Lowest energy at 5 flux quanta per cell in a square lattice with plane group p4gm

A spinless charge in the infinite plane has H = (−i∇ − A)² + V, with

V = 0.5 C₁ + 0.3 C₂
C₁ = cos x cos y
C₂ = sin 4x sin y − sin x sin 4y

Lengths are in units of a/2π and energies of (2πħ/a)²/2m, for a square of side a. Reciprocal vectors G = (h, j) have integer entries, and |G|² = h² + j². The field B = curl A is uniform, and B times the cell's area is 2π × 5. Bound the bottom E₀ of the spectrum.

Bounds are rounded outwards (lower ones down, upper ones up) unless marked ≈, and the factors exp(−X/2) and √(1 − exp(−X)) below are rounded up. Percentages come from the printed numbers.

The cell's area is 4π², so B ≈ 0.7957747, and without V the Landau levels are (2n + 1)B. Term by term V ≥ −(0.5×1 + 0.3×2) = −1.1, and subdividing the cell proves V ≥ v = −0.661. Hence E₀ ≥ B + v ≥ 0.134. By the diamagnetic inequality, E₀ is also at least its value with no field, which plane waves put above −0.034. To mix the two, let K = (−i∇ − A)² ≥ B and write H = 0.8K + (0.2K + V). The bracket is at least the bottom of −0.2∇² + V, which plane waves put above −0.147. So E₀ ≥ 0.8B − 0.147 ≥ 0.489, better than either.

Let P project on the lowest Landau level. It turns a wave exp(iG·r) into exp(−X/2) times a unitary, with X = |G|²/2B. These are the waves of V and V²:

wave | G² | sum of coefficients' sizes ≤ | X | exp(−X/2) ≤
C₁ | 2 | 1 | 1.257 | 0.534
C₂ | 17 | 2 | 10.7 | 0.005
C₃ = cos 2x + cos 2y | 4 | 2 | 2.513 | 0.285
C₄ = cos 2x cos 2y | 8 | 1 | 5.0265 | 0.082
C₅ = sin 3x sin 2y − sin 2x sin 3y | 13 | 2 | 8.17 | 0.017
C₆ = cos 3x cos 3y | 18 | 1 | 11.3 | 0.004
C₇ = sin 5x sin 2y − sin 2x sin 5y | 29 | 2 | 18.2 | 0.001
C₈ = cos 5x cos 3y + cos 3x cos 5y | 34 | 2 | 21.4 | 0.001
C₉ = cos 5x cos 5y | 50 | 1 | 31.4 | 0.001
C₁₀ = cos 8x + cos 8y | 64 | 2 | 40.2 | 0.001
C₁₁ = cos 8x cos 2y + cos 2x cos 8y | 68 | 2 | 42.7 | 0.001

So ‖PVP‖ ≤ 0.5×0.534 + 0.6×0.005 = 0.27. Each wave leaks out of the level with amplitude √(1 − exp(−X)), so the squared coupling to higher levels is at most (0.5×0.846 + 0.6×1)² ≤ 1.047. It's also at most ‖PV²P‖, and
V² = 0.1075 + 0.04 C₃ + 0.0625 C₄ + 0.075 C₅ − 0.045 C₆ + 0.075 C₇ + 0.045 C₈ − 0.045 C₉ − 0.0225 C₁₀ + 0.0225 C₁₁
makes that at most 0.1075 + 0.08×0.285 + 0.0625×0.082 + 0.15×0.017 + 0.045×0.004 + 0.15×0.001 + 0.09×0.001 + 0.045×0.001 + 0.045×0.001 + 0.045×0.001 ≤ 0.139. The two blocks of H are at least B − 0.27 ≥ 0.5257 and 3B + v ≥ 1.7263. The 2×2 matrix with that diagonal and squared coupling 0.139 gives E₀ ≥ 0.419, which is no improvement. From above, the level's Gaussian state damps each wave by exp(−X). Centred at (0, 1)π, where C₁ ≈ −1.00 and C₂ ≈ 0, it gives E₀ ≤ 0.654.

The unitaries for (1, 0) and (0, 1) commute up to exp(±2πi × 1/5), so they reduce to 5×5 clock and shift matrices, times phases exp(iθ₁) and exp(iθ₂). Now let P keep N levels. At each θ, Ritz's method gives an upper bound. Any E < (2N + 1)B + v is a lower one if no eigenvalue falls below it on subtracting [PV²P − (PVP)²]/[(2N + 1)B + v − E] (Schur). The best state's energy is stationary in θ, so a grid of half-spacing δ misses it by at most ½Σ|V(G)|(|h| + |j|)²δ² ≈ 8.50δ², an allowance that the lower bounds include.

N | (2N + 1)B + v | E₀ ≥ | E₀ ≤ | width/(B − E₀) | allowance for θ | time
1 | 1.73 | 0.549 | 0.622 | 38% | 0.0012 | 2.2 s
2 | 3.32 | 0.588 | 0.615 | 14% | 0.00013 | 4.1 s
4 | 6.50 | 0.5992 | 0.6068 | 4.0% | 0.00013 | 4.3 s
8 | 12.87 | 0.6028 | 0.6060 | 1.7% | 1.4×10⁻⁵ | 15 s
20 | 31.97 | 0.603670 | 0.603707 | 0.019% | 1.4×10⁻⁵ | 64 s

So 0.603670 ≤ E₀ ≤ 0.603707, and the lattice lowers the energy by between 0.192067 and 0.192105. The lowest level's upper bound alone finds 90% of the proved 0.192067. At other fields:

flux quanta | B | E₀ | B − E₀
0 | 0 | [−0.034, −0.033] | [0.033, 0.034]
3 | 0.4775 | [0.332, 0.337] | [0.140, 0.146]
5 | 0.7957747 | [0.603670, 0.603707] | [0.192067, 0.192105]
10 | 1.5915 | [1.309, 1.310] | [0.281, 0.283]